Boundary terms in a cluster bound for the extended Hubbard model on the square lattice with diagonal bonds at n = 1

Spin-½ electrons move on an infinite two-dimensional lattice. The bond vectors, in the lattice basis, are of two types:
  α (sides): (1,0), (0,1), with t = 1, V = 3
  β (diagonals): (1,1), (1,−1), with t = 0.5, V = 1.5
Each site has eight bonds.

  H = Σ_bonds [−t T_ij + V q_i q_j] + Σ_sites (U/2) q_i²,

with T_ij = Σ_σ (c†_iσ c_jσ + h.c.) and q_i = n_i − 1. Here U = 10. There is n = 1 electron per site, and e is the ground-state energy per site.

Take the cluster 00 01 02 11, with sites numbered 1 to 4 in that order. Sites are named by position, so 10 is the site at (1,0). Which equalities between the means of equivalent operators raise its lower bound on e most, starting from equal weights?

Bounds are rounded outwards (lower ones down, upper ones up). Gaps and percentages come from the printed numbers.

Averaging a ground state over the lattice's symmetries keeps its energy and gives equivalent terms equal means. So if a cluster operator h has the same total coefficient, for each type of term, as one cell of H − μ Σ q_i, then e = ⟨h⟩, which is at least the lowest level λ of h over all sectors of particle number and Sᶻ. Each bound has its own best μ, and a cluster's means refer to a mixture of the lowest states of h with the right density. The cluster has the bonds α 12 23 24, β 14 34. Equal weights give
  h = −(2/3)(T_12 + T_23 + T_24) − 0.5(T_14 + T_34) + 1.25(q_1² + q_2² + q_3² + q_4²) + 2(q_1 q_2 + q_2 q_3 + q_2 q_4) + 1.5(q_1 q_4 + q_3 q_4) − μ[0.25(q_1 + q_2 + q_3 + q_4)],
and e ≥ −2.4287 at μ ≈ 0.00. The largest sector has 36 states. Some of the means that should agree are (uncertified)
  q_1² 0.450, q_2² 0.581, q_4² 0.567;
  T_12 0.936, T_24 1.170;
  q_1 q_2 −0.307, q_2 q_4 0.033;
  q_1 0.410, q_2 −0.399, q_4 −0.420.

Upper bounds come from trial states. Uncorrelated sites, filled at random so as to minimize just the on-site terms, have energy 0. A Hartree–Fock state in a doubled cell (local spins up to 0.44, hardly any net spin) gives e ≤ −0.5130. Separate strips holding 3/4 of the bonds, in matrix-product states of bond dimension 120, give e ≤ −0.5019. A gap is the distance from a lower bound to −0.5130, relative to the energy 0.5130 gained over the uncorrelated sites.

If operators F and G are equivalent in the lattice, a multiple of F − G may be added to h, and the best one forces ⟨F⟩ = ⟨G⟩. Below, operators are averaged over the permutations generated by (1 3). We write S_i for the spin at i, X_ij = Σ_σ (c†_iσ c_jσ + h.c.)(n_i,−σ − ½), Y_ij = Σ_σ (c†_iσ c_jσ + h.c.)(n_i,−σ − n_j,−σ)² and R_kij = c†_k↑ c†_k↓ (c_i↓ c_j↑ + c_j↓ c_i↑) + h.c. For the five types of operator whose means disagree most, among simple ones on up to three orbitals, imposing just the most violated relation gives
  q_1 T_24 − q_4 T_12, with mean 0.864: e ≥ −2.1327;
  q_1 − q_4, with mean 0.830: e ≥ −2.1523;
  q_1 q_2² − q_2 q_1², with mean 0.608: e ≥ −2.1811;
  q_1 q_4² − q_4 q_1², with mean 0.604: e ≥ −2.1834;
  X_14 − X_41, with mean 0.566: e ≥ −2.1687.
Each step below makes such trials and keeps the best, reoptimizing all coefficients. An arrow is a translation, and ~ another symmetry.
step | F | G | their sites | ⟨F⟩, ⟨G⟩ before | both after | lower bound | its rise as a share of the starting gap
1 | q_1 T_24 | q_4 T_12 | 00 01 11 ~ 11 00 01 | 0.213, −0.651 | −0.028 | −2.1327 | 15%
2 | q_2² | q_1² | 01 → 00 | 0.533, 0.299 | 0.371 | −2.0057 | 6.6%
3 | q_2 q_4 | q_1 q_2 | 01 11 ~ 00 01 | −0.0003, −0.198 | −0.099 | −1.9206 | 4.4%
4 | X_42 | X_21 | 11 01 ~ 01 00 | 0.105, −0.016 | 0.060 | −1.8939 | 1.4%
5 | Y_12 | Y_24 | 00 01 ~ 01 11 | 0.751, 0.349 | 0.625 | −1.8552 | 2.0%
6 | q_4² | q_1² | 11 → 00 | 0.468, 0.337 | 0.356 | −1.8349 | 1.1%
7 | X_24 | X_42 | 01 11 ~ 11 01 | 0.140, 0.021 | 0.066 | −1.8123 | 1.2%
8 | q_2 q_1² | q_1 q_2² | 01 00 ~ 00 01 | 0.039, −0.039 | −0.006 | −1.8004 | 0.6%
9 | q_1² S_2·S_4 | q_4² S_1·S_2 | 00 01 11 ~ 11 00 01 | −0.007, −0.054 | −0.013 | −1.7705 | 1.6%
10 | X_24 | X_12 | 01 11 ~ 00 01 | 0.039, −0.035 | 0.013 | −1.7589 | 0.6%
11 | R_412 | R_124 | 11 00 01 ~ 00 01 11 | 0.122, 0.004 | 0.101 | −1.7557 | 0.2%
12 | q_4 q_2² | q_1 q_2² | 11 01 ~ 00 01 | 0.020, −0.009 | −0.003 | −1.7496 | 0.3%

At step 2 the largest mismatch, 0.358 between q_4 and q_2, would have gained 0.0594, against 0.1270 for the one kept. Steps 1, 4, 5, 7, 8, 9, 10, 11 and 12 bring in operators that h did not contain. Rounded to three decimals, the final certificate, at μ = 1.427, adds to h
  0.996(q_1 T_24 − q_4 T_12) + 1.03(q_2² − q_1²) + 0.734(q_2 q_4 − q_1 q_2) + 1.193(X_42 − X_21) + 0.02(Y_12 − Y_24) + 0.203(q_4² − q_1²) + 0.441(X_24 − X_42) + 0.003(q_2 q_1² − q_1 q_2²) + 1.297(q_1² S_2·S_4 − q_4² S_1·S_2) + 0.372(X_24 − X_12) + 0.043(R_412 − R_124) + 0.393(q_4 q_2² − q_1 q_2²).
With 0, 1, 2, … electrons the lowest levels are about 15.43, 4.97, −1.66, −1.750, −1.750, −1.750, −1.750, 3.05, 12.57. The proved minimum gives e ≥ −1.7500. A separate certificate, not shown, has less rounded coefficients, and its own minimum over all particle numbers gives −1.7496.

Optimizing the weights of H's terms imposes 6 relations and gives −1.8998. Whole families, with P_ij = c†_i↑ c†_i↓ c_j↓ c_j↑ + h.c. and S_ij = ½ c†_i σ c_j + h.c. (σ being the Pauli matrices), add to that:
family | more relations | lower bound | share of that gap closed
+ X_ij | 4 | −1.8615 | 2.8%
+ q_k T_ij | 1 | −1.8722 | 2.0%
+ q_i q_j² | 4 | −1.8815 | 1.3%
+ Y_ij | 1 | −1.8853 | 1.0%
+ S_i·S_j | 1 | −1.8866 | 1.0%
+ q_i² q_j² | 1 | −1.8875 | 0.9%
+ q_k² S_i·S_j | 1 | −1.8888 | 0.8%
+ S_k·S_ij | 1 | −1.8922 | 0.5%
+ q_k² T_ij | 1 | −1.8927 | 0.5%
+ q_k S_i·S_j | 1 | −1.8972 | 0.2%
+ the families on up to two orbitals together | 12 | −1.8473 | 3.8%
+ the families on up to three orbitals together | 18 | −1.7267 | 12%
The first eight families' largest mismatches at the optimized weights are X_41 0.040 against X_14 −0.025; q_1 T_24 −0.029 against q_4 T_12 −0.143; q_1 q_2² 0.010 against q_4 q_2² −0.015; Y_12 0.729 against Y_24 0.579; S_2·S_4 −0.075 against S_1·S_2 −0.190; q_1² q_2² 0.186 against q_2² q_4² 0.153; q_1² S_2·S_4 −0.032 against q_4² S_1·S_2 −0.066; S_1·S_24 0.027 against S_4·S_12 −0.121.
The families P_ij and R_kij, with two relations in all, gain next to nothing alone and have no row. The last row took 0.2 s from a warm start, and the twelve chosen relations reach 97% of its gain over their starting point.

The gap 1.2137 of the best bound splits among the terms of H by the difference of their uncertified means:
term | coefficient per site | mean in the bound | in the best trial state | part of the gap
q_i² | 5 | 0.3509 | 0.1172 | −1.169
T_ij on α bonds | −2 | 0.8629 | 0.4658 | 0.794
q_i q_j on α bonds | 6 | −0.1183 | −0.0271 | 0.547
T_ij on β bonds | −1 | 0.6478 | 0.0000 | 0.648
q_i q_j on β bonds | 3 | −0.1327 | −0.0015 | 0.394

Result: −1.7267 ≤ e ≤ −0.5130, a gap of 237%. The lower bound comes from adding the families on up to three orbitals together, by a separate certificate that is not shown.